A moment bootstrap for the Hubbard model on the anisotropic triangular lattice at n = 1/3

Spin-½ electrons move on an infinite two-dimensional lattice. The bond vectors, in the lattice basis, are of two types:
  α (sides): (1,0), (0,1), with t = 1
  β (one diagonal): (1,1), with t = 0.5
Each site has six bonds.

  H = −Σ_bonds t T_ij + Σ_sites U d_i,

with T_ij = Σ_σ (c†_iσ c_jσ + h.c.), n_i = n_i↑ + n_i↓ and d_i = n_i↑ n_i↓. Here U = 4. There are n = 1/3 electrons per site, and e is the ground-state energy per site. Which families of operators raise the lower bound on e most?

Bounds on e are rounded outwards (lower ones down, upper ones up). Gaps and percentages come from the rounded bounds.

For any operators O_a, the matrix ⟨O_a† O_b⟩ is positive semidefinite. The expectation values (moments) of a ground state averaged over the symmetries of H obey this. So the least energy of all symmetric moments that do, and that have the given density, is a lower bound, which a sum of squares certifies. Sites are named by position, so 10 is the site at (1,0). The equation of motion
  [c↑(11), H] = −0.5 [c↑(00) + c↑(22)] − [c↑(01) + c↑(10) + c↑(12) + c↑(21)] + 4 n↓(11) c↑(11)
suggests which O to try.

Positive density matrices on single bonds, kept throughout, give e ≥ −1.6667. At that optimum the amplitudes g = ⟨c†_i↑ c_j↑⟩ around a site have Σg² = 6 × 0.167² ≈ 0.167, above Pauli's limit ⟨n↑⟩(1 − ⟨n↑⟩) = 0.167 × 0.833 ≈ 0.139. Operators are taken from windows: those of radius 0 to 2, counted in bonds, around the sites 00 01 11 hold 3, 12 and 27 sites. Taking as O every c_i and c†_i in the largest window gives −1.2821. That optimum has Σg² = 4 × 0.132² + 2 × 0.113² ≈ 0.095. The site is empty, spin up, spin down or doubly occupied with probabilities 0.667, 0.1665, 0.1665 and 0, for which Cauchy–Schwarz allows 0.1665(√0.667 + √0)² ≈ 0.111. Adding b_iσ = (2n_i,−σ − 1)c_iσ gives −1.2218. With windows of radius 0, 1 and 2 this bound is −1.6667, −1.2760 and −1.2218.

Upper bounds come from trial states. Uncorrelated sites, filled at random so as to minimize just the on-site terms, have energy 0. A Hartree–Fock state with no appreciable local spins and about equal densities on all sites gives e ≤ −1.1089. Separate strips holding 5/6 of the bonds, in matrix-product states of bond dimension 50, give e ≤ −1.0264. A gap is the distance from a lower bound to −1.1089, relative to the energy 1.1089 gained over the uncorrelated sites.

Each round now tries every remaining family and keeps the best. One-site operators fill the window of radius 1, and the others that of radius 0, which has 3 bonds. Here a pair i, j is a bond; a triple i, j, k is any three connected sites; ñ_i = n_i − 1; S is the spin. Adjoints and all spin components are included. The 4-site ρ is the density matrix of the sites 00 01 10 11. A ground state also has ⟨[H, O]⟩ = 0, which is tried for number-conserving O of low degree whose equation needs no new moments. Each entry is the rise of the rounded lower bound, in percent of the distance 0.1129 from −1.2218 to the upper bound, and 0 stands for anything under 0.05.
family | new moments at first | round 1 | round 2 | round 3 | round 4 | round 5 | round 6
{n_i, n_i², S_i, c†_i c_j} | 68 | 0 | 0 | 0 | 0 | 0 | 0
{c_i c_i, c_i c_j} | 23 | 0 | 0 | 0 | 0 | 0 | 0
ñ_i c_j | 89 | 0.7 | 0.9 | 0.8 | kept | kept | kept
S_i c_j | 90 | 2.6 | 1.4 | kept | kept | kept | kept
c†_i c_j c_j | 92 | 1.1 | 0.1 | 0.1 | 0.1 | 0.1 | 0.2
S_i S_j | 2 | 0 | 0 | 0 | 0 | 0 | 0
S_i b_j | 90 | 3.5 | kept | kept | kept | kept | kept
ñ_i b_j | 89 | 1.2 | 0.7 | 0.5 | 0.4 | kept | kept
c†_i c_j c_k | 157 | 0 | 0 | 0.1 | 0 | 0 | 0.1
ñ_i ñ_j c_k | 91 | 0 | 0 | 0 | 0 | 0 | 0
4-site ρ | 283 | 0.7 | 0.7 | 0.5 | 0.2 | 0.1 | kept
⟨[H, O]⟩ = 0 | 0 | no equations | no equations | no equations | no equations | no equations | no equations

In the ladder each row adds to those above it. The last columns are some uncertified means at one optimum. Sums and limits use their unrounded values.
added | moments | largest matrix | seconds for this solve alone | lower bound | gap | d_i | T_ij on α | T_ij on β | S_i·S_j on α | S_i·S_j on β | Σg² | its Cauchy–Schwarz limit
bonds only | 18 | 4 | <0.1 | −1.6667 | 50% | 0.000 | 0.667 | 0.667 | 0.000 | 0.000 | 0.167 | 0.111
c_i | 42 | 27 | <0.1 | −1.2821 | 16% | 0.000 | 0.528 | 0.452 | −0.011 | −0.017 | 0.095 | 0.111
b_i | 90 | 54 | 0.1 | −1.2218 | 10% | 0.007 | 0.515 | 0.438 | −0.061 | −0.091 | 0.090 | 0.131
S_i b_j | 180 | 60 | 0.1 | −1.2179 | 9.8% | 0.009 | 0.516 | 0.442 | −0.019 | −0.009 | 0.091 | 0.132
S_i c_j | 265 | 66 | 0.3 | −1.2163 | 9.7% | 0.009 | 0.515 | 0.446 | −0.019 | −0.011 | 0.091 | 0.133
ñ_i c_j | 354 | 72 | 0.4 | −1.2154 | 9.6% | 0.009 | 0.515 | 0.445 | −0.018 | −0.013 | 0.091 | 0.133
ñ_i b_j | 432 | 78 | 0.4 | −1.2150 | 9.6% | 0.010 | 0.515 | 0.445 | −0.018 | −0.013 | 0.091 | 0.133
4-site ρ | 673 | 78 | 1 | −1.2149 | 9.6% | 0.010 | 0.515 | 0.445 | −0.018 | −0.014 | 0.091 | 0.133
c†_i c_j c_j | 750 | 84 | 2 | −1.2147 | 9.5% | 0.010 | 0.515 | 0.445 | −0.018 | −0.014 | 0.091 | 0.133
all the others at once | 1028 | 93 | 2 | −1.2136 | 9.4% | 0.010 | 0.516 | 0.443 | −0.018 | −0.015 | 0.091 | 0.134

From the bound −1.2147 after round 6, leaving out c_i costs 0.2457; b_i costs 0.0222; S_i c_j costs 0.0013; S_i b_j costs 0.0007; ñ_i c_j costs 0.0005; ñ_i b_j costs 0.0004; 4-site ρ costs 0.0002; c†_i c_j c_j costs 0.0002.

The gap 0.1047 of the best bound splits among the terms of H by the difference of their uncertified means:
term | coefficient per site | mean in the bound | in the best trial state | part of the gap
d_i | 4 | 0.01023 | 0.02778 | 0.0702
T_ij on α bonds | −2 | 0.51646 | 0.49880 | 0.0353
T_ij on β bonds | −0.5 | 0.44305 | 0.44492 | −0.0009
These approximate parts add up to 0.1046.

Result: −1.2136 ≤ e ≤ −1.1089, a gap of 9.4%.